3-state Potts model on the strained kagome lattice, with J₁, J₂, J₃ and J₄′

The infinite strained kagome lattice has sites (1,−1), (1,1) of type A and (2,0) of type B, repeated with periods (4,0) and (2,2), with metric R² = x² + 4y². Each site has one of 3 colours s, and H = Σ J δ(sᵢ, sⱼ), counting each pair once, with couplings labelled by symmetry class.

class | R² | example | pairs per site
1 | 4 | (−1,1) to (1,1), A–A | 2/3
2 | 5 | (1,1) to (2,0), A–B | 4/3
3 | 13 | (1,1) to (−2,0), A–B | 4/3
4′ | 16 | (−3,1) to (1,1), A–A, a site at its midpoint | 2/3

Bound the ground-state energy per site, E₀, for (J₁, J₂, J₃, J₄′) = (3, −3, −2, 3), (20, −22, 4, 3) and (−8, −7, 2, 3).

With spatial averages P = ⟨δ(sᵢ, sⱼ)⟩, the energy per site is E = (2/3)J₁P₁ + (4/3)J₂P₂ + (4/3)J₃P₃ + (2/3)J₄′P₄′. An inequality that holds in every state of a small cluster can be averaged over all the cluster's symmetry images. That makes it a linear constraint on these moments in any configuration, periodic or not. Below, a, b, c, … are the values on a cluster's sites, in order, and brackets give the classes of their pairs. Each step adds a constraint that the last optimum violates, and minimizes E again. The steps were picked from a wider search, with the final certificate known.

For (3, −3, −2, 3), E = 2P₁ − 4P₂ − (8/3)P₃ + 2P₄′. Term by term, E ≥ −20/3 at the moments (P₁, P₂, P₃, P₄′) = (0, 1, 1, 0).
On the triangle a (2,0), b (−1,1), c (3,1) [ac in class 2; ab in 3; bc in 4′], weights −1, 1, 1 give ⟨Σ N²⟩ = 3 − 2P₂ − 2P₃ + 2P₄′ ≥ 1, or L₁ = 1 − P₂ − P₃ + P₄′ ≥ 0. Here N is the total weight of the sites of one colour, and 3 integers with a given sum have the least Σ N² when as equal as possible. It was −1 at the last optimum; now linear programming gives E ≥ −14/3 at (0, 1, 1, 1).
On the triangle a (−1,1), b (1,1), c (0,2) [ab in 1; ac, bc in 2], weights 1, 1, −1 give ⟨Σ N²⟩ = 3 + 2P₁ − 4P₂ ≥ 1, or L₂ = 1 + P₁ − 2P₂ ≥ 0. It was −1; now E ≥ −11/3 at (0, 1/2, 1, 1/2).
On (2,0), (−1,1), (1,1) [bc in 1; ac in 2; ab in 3], weights −1, 1, 1 give ⟨Σ N²⟩ = 3 + 2P₁ − 2P₂ − 2P₃ ≥ 1, or L₃ = 1 + P₁ − P₂ − P₃ ≥ 0. It was −1/2; now E ≥ −10/3 at (0, 1/2, 1/2, 0).
On a (2,0), b (−1,1), c (1,1), d (3,1) [bc, cd in 1; ac, ad in 2; ab in 3; bd in 4′], weights −1, 1, 1, 1 give ⟨Σ N²⟩ = 4 + 4P₁ − 4P₂ − 2P₃ + 2P₄′ ≥ 1+1, or L₄ = 1 + 2P₁ − 2P₂ − P₃ + P₄′ ≥ 0. It was −1/2; now E ≥ −28/9 at (1/3, 2/3, 2/3, 1/3).
The certificate is E + 28/9 = (14/9)L₁ + (4/9)L₂ + (2/3)L₃ + (4/9)L₄, in which no term is negative. From above, a search of periodic cells suggests colour 1 where x ≡ 1 mod 6; otherwise colour 2 (9-site cell). Per cell 2 of 6, 8 of 12, 8 of 12 and 2 of 6 pairs are alike, which matches the optimum, so E₀ = −28/9.
Relative to the ordering energy (a uniformly random configuration’s energy minus this one’s), −8/9 + 28/9 = 20/9, the gap went 160%, 70%, 25%, 10%, 0, and dropping one constraint reopens it to 70% (L₁), 10% (L₂), 10% (L₃) or 10% (L₄). In this structure (1,1) and (1,3) and their periodic copies can each change at no cost, and no two share a term, so the residual entropy is at least (2/9) ln 2 per site.

For (20, −22, 4, 3), E = (40/3)P₁ − (88/3)P₂ + (16/3)P₃ + 2P₄′. With L₁ to L₄, E ≥ −16 at (1, 1, 0, 0).
On the sites of L₃, weights 1, 1, −1 give ⟨Σ N²⟩ = 3 − 2P₁ − 2P₂ + 2P₃ ≥ 1, or L₅ = 1 − P₁ − P₂ + P₃ ≥ 0. It was −1; now E ≥ −136/9 at (1/3, 2/3, 0, 0).
The certificate is E + 136/9 = (128/9)L₂ + (8/9)L₅ + (40/9)P₃ + 2P₄′. Take colour 1 where x ≡ 0, 1, 11 mod 12; colour 2 for 5, 6, 7; otherwise colour 3 (18-site cell). Per cell 4 of 12, 16 of 24, 0 of 24 and 0 of 12 pairs are alike, which matches the optimum, so E₀ = −136/9.
Relative to the ordering energy, −26/9 + 136/9 = 110/9, the gap went 7.3%, 0, and dropping one constraint reopens it to 100% (L₂) or 7.3% (L₅). For general couplings the multipliers are (2J₁ − 4J₂)/9 on L₂, (−4J₁ − 4J₂)/9 on L₅, (4J₁ + 4J₂ + 12J₃)/9 on P₃ and 2J₄′/3 on P₄′. Varying J₄′ alone, the proof holds for J₄′ ≥ 0.

For (−8, −7, 2, 3), E = −(16/3)P₁ − (28/3)P₂ + (8/3)P₃ + 2P₄′. With L₁ to L₅, E ≥ −10 at (1, 1, 1, 1).
The certificate is E + 10 = 2L₁ + (14/3)L₅ + (2/3)(1 − P₁) + (8/3)(1 − P₂). Take colour 1 everywhere. Per cell 2 of 2, 4 of 4, 4 of 4 and 2 of 2 pairs are alike, which matches the optimum, so E₀ = −10.
Relative to the ordering energy, −10/3 + 10 = 20/3, dropping one constraint reopens the gap to 30% (L₁) or 70% (L₅). For general couplings the multipliers are 2J₄′/3 on L₁, (4J₃ + 2J₄′)/3 on L₅, (−2J₁ − 4J₃ − 2J₄′)/3 on (1 − P₁) and (−4J₂ − 4J₃ − 4J₄′)/3 on (1 − P₂). Varying J₂ alone, the proof holds for J₂ ≤ −5.

The searches whose results were kept took under 0.01 s, with candidate clusters and inequalities already listed.